Sums of squares for the XXZ chain with three-spin hopping

Each site n ∈ ℤ has a spin ½, with Pauli matrices Xₙ, Yₙ, Zₙ, and

H = Σₙ [XₙXₙ₊₁ + YₙYₙ₊₁ + 0.75 (XₙZₙ₊₁Xₙ₊₂ + YₙZₙ₊₁Yₙ₊₂) − ZₙZₙ₊₁].

Bound the ground-state energy per site, e, by writing H as a constant plus squares.

Bounds are rounded outwards (lower ones down, upper ones up), but values after ≈ are rounded to the nearest. Gaps come from the printed numbers.

Term by term, e ≥ −4.5. Anticommuting terms do better: (0.75X₁Z₂X₃ + X₂X₃ + Y₃Y₄ + 0.75Y₃Z₄Y₅)² = 3.125, which leaves −Z₁Z₂, so e ≥ −1 − √3.125 ≥ −2.768.

A square A†A has a nonnegative mean, and a Pauli string's lies in [−1, 1]. Write ≃ for equality once summed over translates.
A = 6 + 3X₂X₃ − 2Z₂Z₃ + 3Y₃Y₄ − 2Z₃Z₄ + 3X₁Z₂X₃ + 3Y₃Z₄Y₅ has A†A = 80 + 36X₂X₃ + 12Y₂Y₃ − 24Z₂Z₃ + 12X₃X₄ + 36Y₃Y₄ − 24Z₃Z₄ + 8Z₂Z₄ + 36X₁Z₂X₃ + 36Y₃Z₄Y₅ ≃ 80 + 48X₁X₂ + 48Y₁Y₂ − 48Z₁Z₂ + 8Z₁Z₃ + 36X₁Z₂X₃ + 36Y₁Z₂Y₃.
The summand of H is then ≃ (1/48) A†A − 5/3 − (1/6) Z₁Z₃, so e ≥ −5/3 − 1/6 = −11/6 ≈ −1.8333.

A better choice:
B = 1 + X₁X₂ + Y₁Y₂ − Z₁Z₂ has B†B = 4 + 4X₁X₂ + 4Y₁Y₂ − 4Z₁Z₂.
C = 4 + 2X₂X₃ − 2Z₂Z₃ + Y₃Y₄ + 2X₁Z₂X₃ + 2Y₃Z₄Y₅ has C†C = 33 + 16X₂X₃ + 8Y₂Y₃ − 16Z₂Z₃ + 8Y₃Y₄ + 16X₁Z₂X₃ + 16Y₃Z₄Y₅ ≃ 33 + 16X₁X₂ + 16Y₁Y₂ − 16Z₁Z₂ + 16X₁Z₂X₃ + 16Y₁Z₂Y₃.
The summand of H is then ≃ 0.0625 B†B + 0.046875 C†C − 1.796875, so e ≥ −1.796875.

A better choice:
D = 1 + X₁X₂ + Y₁Y₂ − Z₁Z₂ has D†D = 4 + 4X₁X₂ + 4Y₁Y₂ − 4Z₁Z₂.
E = 4 − Z₁Z₂ − Z₂Z₃ + 4X₁Z₂X₃ + 4Y₁Z₂Y₃ has E†E = 50 − 8Z₁Z₂ − 8Z₂Z₃ − 30Z₁Z₃ + 32X₁Z₂X₃ + 32Y₁Z₂Y₃ ≃ 50 − 16Z₁Z₂ − 30Z₁Z₃ + 32X₁Z₂X₃ + 32Y₁Z₂Y₃.
F = 10 + 5X₂X₃ − 3Z₂Z₃ + 5Y₃Y₄ − 3Z₃Z₄ + 5X₁Z₂X₃ + 5Y₃Z₄Y₅ has F†F = 218 + 100X₂X₃ + 30Y₂Y₃ − 60Z₂Z₃ + 30X₃X₄ + 100Y₃Y₄ − 60Z₃Z₄ + 18Z₂Z₄ + 100X₁Z₂X₃ + 100Y₃Z₄Y₅ ≃ 218 + 130X₁X₂ + 130Y₁Y₂ − 120Z₁Z₂ + 18Z₁Z₃ + 100X₁Z₂X₃ + 100Y₁Z₂Y₃.
The summand of H is then ≃ 0.046 D†D + 0.0038 E†E + 0.00629 F†F − 1.74522 − 0.0017 X₁X₂ − 0.0017 Y₁Y₂ − 0.0004 Z₁Z₂ + 0.00078 Z₁Z₃ − 0.0006 X₁Z₂X₃ − 0.0006 Y₁Z₂Y₃, so e ≥ −1.751, after subtracting the sizes of the leftover strings.

Matrix-product states of bond dimension χ give e ≤ −1.424 (χ = 2), −1.439 (χ = 4), −1.441 (χ = 8) and −1.442 (χ = 16 to 32). From its unrounded means, the best has ⟨D†D⟩ = 0.10, ⟨E†E⟩ = 23 and ⟨F†F⟩ = 33.3. With their weights these contribute 0.005 + 0.087 + 0.209 = 0.301 to its excess of about 0.309 over −1.751, and the leftover strings the rest. The best product state found has −1.289, which puts the correlation energy at about 0.153. Gaps to −1.442 below are fractions of that.

A semidefinite program finds the best squares built from all strings, of limited length, in a window of sites, with leftover terms of H bounded by their size:

most factors | most sites spanned | window | strings | e ≥ | gap | time
1 | 1 | 4 | 13 | −4.5 | 20× | 0.02 s
1 | 1 | 12 | 37 | −4.5 | 20× | 0.02 s
2 | 2 | 4 | 40 | −1.75001 | 201% | 0.03 s
2 | 2 | 10 | 112 | −1.592 | 98% | 0.1 s
2 | 3 | 6 | 100 | −1.558 | 76% | 0.1 s
3 | 3 | 4 | 112 | −1.75001 | 201% | 0.08 s
3 | 3 | 6 | 208 | −1.518 | 50% | 0.8 s
2 | 3 | 10 | 184 | −1.520 | 51% | 0.7 s
3 | 3 | 8 | 304 | −1.504 | 41% | 4 s
3 | 4 | 6 | 397 | −1.517 | 49% | 3 s

So −1.504 ≤ e ≤ −1.442. The lower bound comes from the row (3, 3, 8), by a separate certificate that is not printed.

uncertified mean | best row's optimum | trial state
XₙXₙ₊₁ | −0.450 | −0.432
YₙYₙ₊₁ | −0.450 | −0.422
XₙZₙ₊₁Xₙ₊₂ | −0.351 | −0.316
YₙZₙ₊₁Yₙ₊₂ | −0.351 | −0.307
ZₙZₙ₊₁ | 0.076 | 0.120
ZₙZₙ₊₂ | 0.129 | 0.173